Sum-rule bounds on the frontier π polarizability of 4-nitrophenolate

4-Nitrophenolate, C₆H₄NO₃⁻, has the SMILES [O-]c1ccc([N+](=O)[O-])cc1, whose order numbers its heavy atoms. It is held planar, with these (y, z) in Å: O1 (0, −3.22), C2 (0, −1.97), C3 (1.23, −1.18), C4 (1.22, 0.19), C5 (0, 0.91), N6 (0, 2.32), O7 (1.09, 2.93), O8 (−1.10, 2.93), C9 (−1.22, 0.19), C10 (−1.23, −1.18). Hydrogens lie on the outer bisectors, with C–H = 1.09 Å. Ĥ is the Coulomb Hamiltonian of 8 of its 12 valence π electrons (64 electrons in all are frozen) in 8 orbitals: π₃² π₄² π₅² π₆² of Hartree–Fock (RHF) in 6-31G, and the 4 virtual π combinations closest to the STO-3G space. Its rounded integrals define a finite-basis problem, not the continuum one. Energies are in Eh, with totals counted from E(RHF) = −508.258 Eh. The Fock levels are π₃ −0.308 (32% on O1), π₄ −0.291 (51% on O8), π₅ −0.222 (25% each on C10 and C3), π₆ −0.130 (27% on C5), π₇ 0.246 (34% on N6), π₈ 0.381, π₉ 0.414 (31% on C2) and π₁₀ 0.594 (21% on C2). Percentages are uncertified weights of orbitals on atoms and, below, of vectors in excitations i → a of the RHF determinant (only the largest are listed).

ψ is the lowest of 1764 ¹A′ states (in Cs). An excited state n, at ω above it, has strength s = |⟨n|Z|ψ⟩|², where Z sums the electrons' coordinates. Bound α_zz = 2Σs/ω, and likewise α_yy, in atomic units, from the sums m_k = Σsωᵏ, which are expectation values in ψ, and a sharp floor under ω. Bounds are rounded outwards. Widths are taken from the printed bounds; other table entries, intermediate steps and diagnostics use unrounded values.

Z takes ψ into 1763 excited ¹A′ states, as 64% π₆ → π₇, 14% π₅ → π₈ and 6.6% π₆ → π₉. The lowest (77% π₆ → π₇) has ω ≥ Δ = 0.184. Both ψ and Δ come from an untimed diagonalization, and are then verified. The sums are m₀ = 13.6002, m₁ = 3.70868, m₂ = 1.30117 and m₃ = 0.617514. Putting every ω at Δ gives Unsöld's α_zz ≤ 2m₀/Δ = 27.200/0.184 ≈ 148. The mean is a₁ = m₁/m₀ = 0.27269, so by convexity α_zz ≥ 27.200/0.27269 ≈ 99.7. With the variance b₁² = m₂/m₀ − a₁² ≈ 0.021311, the worst case is a 2×2 matrix with elements a₁, b₁ and a* that has one level at Δ. That needs a* = 0.184 + 0.021311/(0.27269 − 0.184) ≈ 0.4243, so α_zz ≤ 27.200/(0.27269 − 0.021311/0.4243) ≈ 122.3. From m₃ the true element is a₂ ≈ 0.6337, and 27.200/(0.27269 − 0.021311/0.6337) ≈ 113.7 is a lower bound again. In general the sums through m_2k fix k Lanczos steps, and α_zz = 2m₀/(a₁ − b₁²/(a₂ − b₂²/…)). As the derivatives of 1/ω alternate in sign, this is too low when cut off after a_k (Gauss), and too high when closed by the a* that puts a pole at Δ (Radau):
k | a_k | b_k | a* | α_zz ≥ | ≤ | width/middle
1 | 0.2727 | 0.1460 | 0.4243 | 99.7 | 122.3 | 20%
2 | 0.6337 | 0.3820 | 0.8809 | 113.7 | 119.8 | 5.2%
3 | 1.100 | 0.4543 | 1.125 | 118.1 | 119.5 | 1.2%
4 | 1.537 | 0.5679 | 0.9669 | 119.02 | 119.32 | 0.25%
5 | 1.621 | 0.7511 | 1.047 | 119.175 | 119.275 | 0.084%
6 | 1.728 | 0.7479 | 1.005 | 119.223 | 119.259 | 0.030%

The 6 steps take 19 ms. At k = 2, Gauss puts the rounded strengths 12.09 at 0.221 and 1.51 at 0.685, and Radau 9.19 at 0.184, 4.28 at 0.436 and 0.13 at 1.167. The uncertified spectrum's main lines are 8.98 at 0.185 (77% π₆ → π₇), 0.894 at 0.401 (22% π₆ → π₁₀) and 2.43 at 0.426 (48% π₅ → π₈). Radau's pole at Δ gives 83% of its bound, and the real level 82% of α_zz. The upper side has 8.4% of the unrounded slack. The oscillator strengths sum to 2m₁ = 7.42, against 8 active electrons.

Y takes ψ into 1763 excited ¹A′ states, as 32% π₄ → π₇, 22% π₆ → π₈ and 21% π₅ → π₉. The lowest (77% π₆ → π₇) has ω ≥ Δ = 0.184. Here m₀ = 5.719, so α_yy ≤ 11.44/0.184 ≈ 62.2, and then:
k | a_k | b_k | a* | α_yy ≥ | ≤ | width/middle
1 | 0.4183 | 0.1035 | 0.2298 | 27.3 | 30.8 | 12%
2 | 0.7036 | 0.3456 | 0.4360 | 28.37 | 29.08 | 2.5%
3 | 0.9304 | 0.4338 | 0.5646 | 28.61 | 28.81 | 0.70%
4 | 1.293 | 0.5329 | 0.5737 | 28.672 | 28.725 | 0.18%

By each table's last row, the difference α_zz − α_yy lies in [90.498, 90.587], and its sign is settled at k = 1. At a frequency ν < 0.184, 2/ω becomes 1/(ω − ν) + 1/(ω + ν). At k = 6, the ν² coefficient of α_zz lies in [2983, 2996], and α_zz(ν) in:
ν | k = 1 | k = 2 | k = 6
0.055 | [103, 134] | [121.0, 129.9] | [129.089, 129.174]
0.11 | [119, 184] | [149, 177] | [174.21, 174.81]
0.17 | [163, 754] | [272, 706] | [637, 686]